Spin-1 Ising chain, with J₁, J₂, K₁, L, D and h

An infinite chain has spins S = 0 or ±1. The energy is the sum over i of w = J₁Sᵢ₋₁Sᵢ + J₂Sᵢ₋₂Sᵢ + K₁Sᵢ₋₁²Sᵢ² + LSᵢ₋₂Sᵢ₋₁²Sᵢ + DSᵢ² − hSᵢ. Bound the least energy per site, E₀, over all sequences, for (J₁, J₂, K₁, L, D, h) = (3, −3, 1, 2, −1, 4), (3, 4, 3, 1, 2, 2) and (1, 2, 1, 3, 2, 7).

A sequence is a walk v → v′ on 9 states, the last two symbols, and w(x) is the cost of appending x. For any function u, u(v′) − u(v) telescopes, so E₀ ≥ min [w + u(v′) − u(v)] over all steps. Any cycle's mean cost is an upper bound, and the best u reaches the minimum mean cycle.

For (3, −3, 1, 2, −1, 4), no step is cheaper than appending + to +0, so E₀ ≥ −3 − 1 − 4 = −8. Let fₖ(v) = min [w + fₖ₋₁(v′)], with f₀ = 0, be the least cost of k steps from v.

v | w(+) | w(0) | w(−) | f₁ | f₂ | f₃ | f₄
++ | −2 | 0 | 2 | −2 | −8 | −10 | −16
+0 | −8 | 0 | 6 | −8 | −9 | −16 | −17
+− | −8 | 0 | 8 | −8 | −8 | −16 | −17
0+ | −1 | 0 | 1 | −1 | −8 | −9 | −16
00 | −5 | 0 | 3 | −5 | −6 | −13 | −14
0− | −7 | 0 | 7 | −7 | −7 | −15 | −16
−+ | 0 | 0 | 0 | 0 | −8 | −9 | −16
−0 | −2 | 0 | 0 | −2 | −7 | −10 | −15
−− | −6 | 0 | 6 | −6 | −6 | −14 | −15

Cutting the walk into free pieces of k steps gives E₀ ≥ min fₖ/k = −8, −9/2, −16/3, −17/4. Karp's algorithm finds the cycle (+0), which gives E₀ ≤ −4, leaving gaps of 40%, 5.0%, 13%, 2.5%. Gaps are relative to the full range of the energy per site, from the minimum to the maximum mean cycle, 10. Take u = min [fₖ + 4k] over k = 0 to 4. Then no excess Δ = w + u(v′) − u(v) + 4 is negative:

v | u | Δ(+) | Δ(0) | Δ(−)
++ | 0 | 2 | 0 | 2
+0 | −4 | 0 | 7 | 11
+− | −4 | 0 | 8 | 14
0+ | 0 | 3 | 0 | 1
00 | −1 | 0 | 4 | 5
0− | −3 | 0 | 7 | 12
−+ | 0 | 4 | 0 | 0
−0 | 0 | 2 | 3 | 1
−− | −2 | 0 | 6 | 10

Δ vanishes along +0 → 0+ → +0, which repeats (+0), so E₀ = (J₂ + D − h)/2 = −4. The only other such cycle, (+−), shares no state with it, so there is no residual entropy. Now vary J₂ alone. As E₀ is concave, certificates at the crossings and limits (not shown) prove the whole table.

a ground state | E₀ | range
(+−) | J₂ − 1 | J₂ ≤ −3
(+0) | (J₂ − 5)/2 | −3 ≤ J₂ ≤ −3/5
(++−) | (−9 − J₂)/3 | −3/5 ≤ J₂ ≤ 3/2
(++−−) | −2 − J₂ | J₂ ≥ 3/2

For (3, 4, 3, 1, 2, 2), no step is cheaper than appending + to −−, so E₀ ≥ −3 − 4 + 3 − 1 + 2 − 2 = −5.

v | w(+) | w(0) | w(−) | f₁ | f₂ | f₃ | f₄
++ | 11 | 0 | −1 | −1 | −1 | −5 | −5
+0 | 4 | 0 | 0 | 0 | 0 | −4 | −4
+− | 5 | 0 | 5 | 0 | −4 | −4 | −4
0+ | 6 | 0 | 4 | 0 | 0 | 0 | −4
00 | 0 | 0 | 4 | 0 | 0 | 0 | 0
0− | 0 | 0 | 10 | 0 | −4 | −4 | −4
−+ | 1 | 0 | 9 | 0 | 0 | 0 | −4
−0 | −4 | 0 | 8 | −4 | −4 | −4 | −4
−− | −5 | 0 | 15 | −5 | −5 | −5 | −5

So E₀ ≥ min fₖ/k = −5, −5/2, −5/3, −5/4. Karp's algorithm finds the cycle (+0−0), which gives E₀ ≤ −1, leaving gaps of 25%, 9.4%, 4.2%, 1.6%. Gaps are relative to the full range, 16. Take u = min [fₖ + k] over k = 0 to 4. Then no excess Δ = w + u(v′) − u(v) + 1 is negative:

v | u | Δ(+) | Δ(0) | Δ(−)
++ | −2 | 12 | 2 | 0
+0 | −1 | 6 | 2 | 0
+− | −2 | 8 | 0 | 4
0+ | 0 | 5 | 0 | 3
00 | 0 | 1 | 1 | 3
0− | −2 | 3 | 0 | 9
−+ | 0 | 0 | 0 | 8
−0 | −3 | 0 | 4 | 10
−− | −4 | 0 | 2 | 16

Δ vanishes along −0 → 0+ → +0 → 0− → −0, which repeats (+0−0), so E₀ = (D − J₂)/2 = −1. No other cycle ties. A cheapest fault, …(+0−0) +−0 (+0−0)…, pays 3 on 0+ → +−. Now vary J₂ alone.

a ground state | E₀ | range
(+−) | 3 + J₂ | J₂ ≤ −6
(+0) | J₂/2 | −6 ≤ J₂ ≤ 0
(0) | 0 | 0 ≤ J₂ ≤ 2
(+0−0) | (2 − J₂)/2 | 2 ≤ J₂ ≤ 6
(++−−) | 4 − J₂ | J₂ ≥ 6

For (1, 2, 1, 3, 2, 7), no step is cheaper than appending + to −−, so E₀ ≥ −1 − 2 + 1 − 3 + 2 − 7 = −10.

v | w(+) | w(0) | w(−) | f₁ | f₂ | f₃ | f₄
++ | 2 | 0 | 4 | 0 | −3 | −6 | −8
+0 | −3 | 0 | 7 | −3 | −6 | −8 | −9
+− | 0 | 0 | 6 | 0 | −8 | −12 | −12
0+ | −3 | 0 | 9 | −3 | −3 | −6 | −9
00 | −5 | 0 | 9 | −5 | −8 | −8 | −11
0− | −5 | 0 | 11 | −5 | −13 | −13 | −16
−+ | −8 | 0 | 14 | −8 | −8 | −11 | −14
−0 | −7 | 0 | 11 | −7 | −10 | −10 | −13
−− | −10 | 0 | 16 | −10 | −18 | −18 | −21

So E₀ ≥ min fₖ/k = −10, −9, −6, −21/4. Karp's algorithm finds the cycle (++0), which gives E₀ ≤ −2, leaving gaps of 44%, 39%, 22%, 18%. Gaps are relative to the full range, 18. Take u = min [fₖ + 2k] over k = 0 to 4. Then no excess Δ = w + u(v′) − u(v) + 2 is negative:

v | u | Δ(+) | Δ(0) | Δ(−)
++ | 0 | 4 | 0 | 0
+0 | −2 | 0 | 0 | 2
+− | −6 | 2 | 2 | 0
0+ | −1 | 0 | 1 | 6
00 | −4 | 0 | 2 | 6
0− | −9 | 0 | 5 | 8
−+ | −6 | 0 | 6 | 16
−0 | −6 | 0 | 4 | 10
−− | −14 | 0 | 10 | 18

Δ vanishes along +0 → 0+ → ++ → +0, which repeats (++0), so E₀ = (J₁ + J₂ + K₁ + 2D − 2h)/3 = −2. Other cycles, such as (++00) and (++−−), have no excess either. In all, 9 steps on 7 states lie on such cycles. The largest eigenvalue of their adjacency matrix is the root 1.3532 of x³ − x² + x − 2, whose logarithm, 0.302, is the residual entropy per site. Now vary D alone.

a ground state | E₀ | range
(++−−) | D − 4 | D ≤ 2
(++00) | (D − 6)/2 | 2 ≤ D ≤ 4
(+00) | (D − 7)/3 | 4 ≤ D ≤ 7
(0) | 0 | D ≥ 7